A lower bound from overlapping impurity models for a C₂₃H₁₃ radical with two pentagons and four hexagons in the Hubbard model

The molecule is C₂₃H₁₃, with the SMILES [CH]1C=CC2=C1C=C1C=C3C(=CC1=C2)C1=CC=CC2=CC=CC3=C12. Its 23 carbons, numbered in that order, have one π orbital each, and the 28 bonds are 1–2–…–13, 14–15–…–23, 1–5, 4–13, 7–12, 9–22, 10–14, 14–23 and 18–23. The Hamiltonian is H = −t Σ hᵢⱼ + U Σ nᵢ↑nᵢ↓, where hᵢⱼ = Σσ (c†ᵢσ cⱼσ + h.c.) hops along a bond. Here t = 1 and U = 1.5, so energies are in units of t.

We bound E₀, the lowest energy of this finite lattice model with 23 π electrons, by writing H as small impurity models plus free electrons.

Bounds are rounded outwards (lower ones down, upper ones up). Gaps and their percentages come from the printed numbers.

The Hückel levels are −2.600, −2.370, −2, −1.720, −1.630, −1.376, −1 (three times), −0.697, −0.618, −0.150, 0.428, 0.542, 1, 1.164, 1.305, 1.506, 1.618, 1.708, 2.078, 2.376 and 2.434, so 23 free electrons leave an open shell, with one in the orbital at −0.150. The best determinant found gives −23.603 and a matrix-product state of bond dimension 320 gives E₀ ≤ −24.373. The difference, 0.770, serves as the correlation energy.

Let P be the spin-summed density matrix of free electrons at a temperature τ. For τ = 0.5, the best of seven tried for single atoms, the chemical potential is −0.03 and the occupations, each rounded from its full value, are 1.99, 1.98, 1.96, 1.93, 1.92, 1.87, 1.75 (×3), 1.58, 1.53, 1.12, 0.57, 0.48, 0.23, 0.17, 0.13, 0.09, 0.07, 0.06, 0.03, 0.02 and 0.01. In P, atom i is tied to just one other orbital, its bath fᵢ ∝ Σ Pᵢⱼcⱼ over j ≠ i. Since 1.5n↑n↓ = 0.75(n − 1)² + 0.75(n − 1), we take from H, for each atom, the two-orbital piece 0.75(nᵢ − 1)² − vΣσ(c†ᵢσfᵢσ + h.c.) + a(nᵢ − 1) + b(Σσ f†ᵢσfᵢσ − 1), with fᵢ normalized. What remains has no interaction, and the lowest energies of all the parts add up to a lower bound, although the fᵢ overlap. A piece's lowest energy is taken over all electron numbers. Below, fᵢ is row i of 100P, rounded and without its smallest entries, for the first of the equivalent atoms; v, a and b are tuned; and the slack is the piece's mean in the symmetry-averaged trial state less its bound.

atoms | fᵢ ∝ | v | a | b | energy ≥ | slack
1, 3 | 57c₂ + 50c₅ − 8c₄ − 7c₃ − 6c₇ − 6c₁₃ | 0.42 | 0.35 | 0.36 | −0.5464 | 0.096
2 | 57c₁ + 57c₃ − 9c₆ − 9c₁₃ − 7c₄ − 7c₅ + 3c₇ + 3c₁₂ | 0.46 | 0.25 | 0.32 | −0.6197 | 0.044
4, 5 | 53c₁₃ + 50c₃ + 44c₅ − 12c₇ − 8c₁ − 7c₂ − 7c₁₁ + 3c₉ | 0.53 | 0.27 | 0.36 | −0.7512 | 0.053
6, 13 | 53c₅ + 52c₇ − 14c₁₃ − 9c₂ − 7c₉ − 6c₃ − 4c₁₁ | 0.33 | 0.34 | 0.25 | −0.3867 | 0.078
7, 12 | 52c₆ + 52c₈ + 45c₁₂ − 12c₄ − 12c₁₀ − 6c₁ − 5c₂₂ + 3c₂ | 0.62 | 0.17 | 0.18 | −0.9205 | 0.055
8, 11 | 54c₉ + 52c₇ − 15c₁₁ − 8c₂₁ − 7c₅ − 7c₂₃ − 5c₁₄ − 4c₁₃ + 3c₁₉ | 0.35 | 0.32 | 0.27 | −0.4197 | 0.064
9, 10 | 54c₈ + 46c₁₀ + 44c₂₂ − 12c₁₂ − 7c₆ − 6c₁₅ − 6c₂₀ − 5c₁₄ − 5c₂₃ − 4c₁₈ + 3c₄ | 0.55 | 0.23 | 0.27 | −0.7876 | 0.059
14, 22 | 52c₁₅ + 47c₂₃ + 44c₁₀ − 15c₁₇ − 5c₈ − 5c₉ − 5c₁₂ − 5c₂₁ − 5c₂₂ − 3c₁₉ | 0.54 | 0.34 | 0.35 | −0.7683 | 0.054
15, 21 | 58c₁₆ + 52c₁₄ − 14c₁₈ − 8c₁₁ − 6c₉ − 5c₂₂ + 4c₂₀ | 0.39 | 0.27 | 0.26 | −0.4905 | 0.054
16, 20 | 58c₁₅ + 58c₁₇ − 14c₂₃ − 7c₁₉ − 6c₁₀ + 4c₂₁ | 0.59 | 0.17 | 0.18 | −0.8632 | 0.034
17, 19 | 58c₁₆ + 51c₁₈ − 15c₁₄ − 7c₂₀ + 3c₁₁ − 3c₂₂ | 0.36 | 0.3 | 0.28 | −0.4369 | 0.058
18 | 51c₁₇ + 51c₁₉ + 48c₂₃ − 14c₁₅ − 14c₂₁ − 4c₉ − 4c₁₀ | 0.71 | 0.09 | 0.1 | −1.0938 | 0.033
23 | 48c₁₈ + 47c₁₄ + 47c₂₂ − 14c₁₆ − 14c₂₀ − 7c₈ − 7c₁₁ − 5c₉ − 5c₁₀ | 0.57 | 0.18 | 0.21 | −0.8253 | 0.047

The 23 pieces add up to at least −15.2808. H's one-body matrix less theirs has eigenvalues e = −2.0599, −1.9181, −1.3912, −1.2372, −1.0456, −1.0279, −0.7040, −0.7021, −0.4678, −0.3935, −0.3400, −0.3374, −0.3367, −0.3360, −0.3358, −0.3182, −0.2839, −0.1937, −0.0795, −0.0717, 0.1877, 0.5472 and 0.6556, and the remainder is Σ e(n − 1) over those orbitals. With 23 electrons Σ e(n − 1) is at least −10.723, so E₀ ≥ −10.723 − 15.2808 = −26.0038. The 23 pieces' slacks add up to 1.334, which is 82% of the 1.6308 between this and the upper bound.

With P unrounded, τ sets how far the baths reach. A piece can also be a bond with its baths (orthogonalized to it and each other), any one-body terms and tuned shares of U. Each bound is found and verified in about 0.3 s for atoms and 1.9 s for bonds, and gaps are shares of the correlation energy.

τ | neighbours' share of Σ Pᵢⱼ², i ≠ j | E₀ ≥ from 23 atoms | gap | E₀ ≥ from 28 bonds | gap
0.1 | 86% | −26.124 | 227% | −25.257 | 115%
0.2 | 88% | −26.056 | 219% | −25.197 | 107%
0.3 | 91% | −25.970 | 207% | −25.136 | 99%
0.5 | 95% | −25.945 | 204% | −25.125 | 98%
0.7 | 97% | −26.145 | 230% | −25.178 | 105%
1 | 99% | −26.490 | 275% | −25.271 | 117%
2 | 99.9% | −26.958 | 336% | −25.417 | 136%

Without baths, the bounds and gaps are −32.103 (1004%) for atoms, −30.191 (756%) for bonds, −27.859 (453%) for triples and −26.283 (248%) for connected sets of four. At best, −25.125 ≤ E₀ ≤ −24.373. At other U, the best of those temperatures give:

U | best determinant | E₀ ≤ | τ | E₀ ≥ from atoms | gap | τ | E₀ ≥ from bonds | gap
1 | −26.449 | −26.789 | 0.3 | −27.729 | 276% | 0.3 | −27.247 | 135%
2 | −20.774 | −22.146 | 0.5 | −24.281 | 156% | 0.7 | −23.159 | 74%
4 | −12.198 | −15.182 | 1 | −19.118 | 132% | 1 | −16.853 | 56%
8 | −6.390 | −8.522 | 2 | −12.531 | 188% | 2 | −10.012 | 70%